Weighted clusters for the mixed-spin (1/2, 1) XXZ model on the two-sublattice square-octagon lattice, J = (1, 1), Δ = 2

Spins 1/2 (A sites) and 1 (B sites) sit on the infinite square-octagon lattice (4.8²). Its 2D cell has eight sites (A1 to A4, B1 to B4), and B3(0,−1) is B3 shifted by (0,−1) cells. Each cell's twelve bonds form two symmetry classes:
class 1, J₁ = 1: A1–B3, A1–B4, A2–B1, A2–B2, A3–B1, A3–B2, A4–B3, A4–B4 (making squares)
class 2, J₂ = 1: A1–B1, A2–B3(0,−1), A3–B4(−1,0), A4–B2(1,1) (making dimers)
H = Σ J (SˣᵢSˣⱼ + SʸᵢSʸⱼ + Δ SᶻᵢSᶻⱼ) counts each bond once, with Δ = 2 and ħ = 1. Bound the ground-state energy per site, e.

Bounds are rounded outwards (lower ones down, upper ones up), and the levels in the term-by-term sum down; a tiny safety margin can shift even round values. Gaps and percentages come from the printed numbers.

Let t₁, t₂ be the means of ⟨SˣSˣ + SʸSʸ⟩ over each class and z₁, z₂ those of ⟨SᶻSᶻ⟩ over each class. Then e = t₁ + 0.5 t₂ + 2z₁ + z₂. One bond splits by its total Sᶻ, with levels −0.5 ± √0.75, 1. Term by term, e ≥ −(3/2) × 1.3661 > −2.0492.

Any state bounds e from above. These repeat a unit along the given cell vectors, perhaps with commuting or disjoint gates on top, so that interval arithmetic can evaluate them on the infinite lattice.
optimized unit | repeated by | e ≤
eight unentangled spins | (1,0) (0,1) | −1.5 + 10⁻⁶
eight spins with 12 commuting gates exp(−iθSᶻSᶻ), one a bond, in local axes | (1,0) (0,1) | −1.6025
two 12-site clusters | (1,0) (0,3) | −1.5836
two 12-site clusters joined by seven 3-site and one 2-site gate | (1,0) (0,3) | −1.6070

For Anderson's cluster bound, spread one cell's total couplings, 8 for t₁, 4 for t₂, 16 for z₁ and 8 for z₂, over the matching terms in a cluster, to make an operator W. Averaged over its symmetry copies, ⟨W⟩ = 8e in the ground state, so e ≥ λ/8 for its lowest eigenvalue λ. The weights can be tuned, and other terms added with weights that cancel over equivalent places, since neither changes that average. These are six of 44 clusters tried with tuned weights, each the best trade-off of bound and simplicity in its size range, except IV, picked as a weaker contrast:
I, a class-1 bond with two of its four neighbours: A1, B3, A4, B1
II, A1 with its three neighbours and one further site: A1, B1, B3, B4, A4
III, a class-1 bond with its four neighbours and one further site: A1, B3, A4, B4, A2(0,1), B1, A3
IV, an octagon: A1, B1, A2, B3(0,−1), A4(0,−1), B2(1,0), A3(1,0), B4
V, A1 with its three neighbours and five further sites: A1, B1, B3, B4, A4, A2, A3, A2(0,1), A3(1,0)
VI, a class-1 square with its four neighbours and four further sites: A1, B3, A4, B4, A2(0,1), A3(1,0), B1, B2(1,1), A2, A3, A2(1,1), A3(1,1)

The table has certified lower bounds on e, with the number of free weights in brackets. The gap is from a row's best bound to the best trial state's energy, relative to that energy's magnitude, 1.6070.
cluster | sites | bonds by class | equal weights | tuned weights | added one- and two-site terms | added three-site terms | gap | seconds
I | 4 | 2+1 | −1.7678 | −1.7195 (2) | −1.7015 (3) | none free | 5.9% | 0.1
II | 5 | 4+1 | −1.6709 | −1.6309 (2) | −1.6299 (3) | −1.6298 (5) | 1.4% | 0.3
III | 7 | 5+2 | −1.6921 | −1.6155 (10) | −1.6111 (19) | −1.6109 (43) | 0.24% | 1
IV | 8 | 4+4 | −1.7266 | none free | none free | none free | 7.4% | 0.1
V | 9 | 6+3 | −1.6958 | −1.6088 (6) | −1.6084 (13) | −1.6083 (23) | 0.081% | 2
VI | 12 | 8+4 | −1.6878 | −1.6079 (4) | −1.6078 (9) | not run | 0.050% | 8
On VI, tuned weights close 99% of the gap from −1.6878 and added one- and two-site terms 0.12%. The 7 sites of III beat the 8 of IV by 0.1157.

Number the sites of V from 1 to 9. Each row's terms share its weight evenly.
for | terms | equal weight | mean in a ground state of that W | tuned weight
t₁ | 1–3, 1–4 | 8/3 | −0.196 | 5.9
t₁ | 2–6, 2–7 | 8/3 | −0.394 | 1.1
t₁ | 3–5, 4–5 | 8/3 | −0.244 | 1
t₂ | 1–2 | 4/3 | −0.152 | 3
t₂ | 3–8, 4–9 | 8/3 | −0.375 | 1
z₁ | 1–3, 1–4 | 16/3 | −0.416 | 15.9
z₁ | 2–6, 2–7 | 16/3 | −0.432 | 0
z₁ | 3–5, 4–5 | 16/3 | −0.419 | 0.1
z₂ | 1–2 | 8/3 | −0.374 | 8
z₂ | 3–8, 4–9 | 16/3 | −0.447 | 0
Equal weights let t₁ be −0.394 on 2–6 but −0.196 on the equivalent 1–3. Tuning gives these two terms the weights 0.55 and 3.0, and both means become −0.149 in a mixture of the tuned W's lowest states. For total Sᶻ = 0, 1, 2, 3, 4, W's lowest levels are −12.8700, −12.8744, −12.8590, −12.8190, −12.7341, and no other sector goes below the least of them. With these rounded weights, interval Cholesky factorization proves W ≥ −12.8745, so e ≥ −1.6094. The table's −1.6088 comes from a separate certificate, with the weights tuned to seven decimals.

The best lower bound is the table's entry for VI with added one- and two-site terms, whose certificate isn't printed. So −1.6078 ≤ e ≤ −1.6070. Quantum Monte Carlo on 800 sites at temperature 1/20 gives an uncertified −1.6068 ± 0.0002, which is 0.0002 above the upper bound, but within its error of it.

Retuning cluster V, without added terms, at other values of Δ gives these bounds, beside its uncertified means:
Δ | e ≥ | t₁ | t₂ | z₁ | z₂
0.5 | −0.9107 | −0.56 | −0.56 | −0.10 | −0.10
1 | −1.0001 | −0.44 | −0.44 | −0.22 | −0.22
1.5 | −1.2731 | −0.21 | −0.21 | −0.43 | −0.43
2.5 | −1.9615 | −0.12 | −0.12 | −0.48 | −0.48
3 | −2.3218 | −0.10 | −0.10 | −0.48 | −0.48
4 | −3.0538 | −0.07 | −0.07 | −0.49 | −0.49
Used as a trial state at another Δ, the original ground state has energy e + (z₁ + 0.5 z₂)(Δ − 2), which can't be below that row's bound. Since e ≤ −1.6070, Δ = 2.5 gives z₁ + 0.5 z₂ ≥ (−1.9615 + 1.6070)/0.5 ≥ −0.709 and Δ = 1.5 gives z₁ + 0.5 z₂ ≤ (−1.2731 + 1.6070)/(−0.5) ≤ −0.667.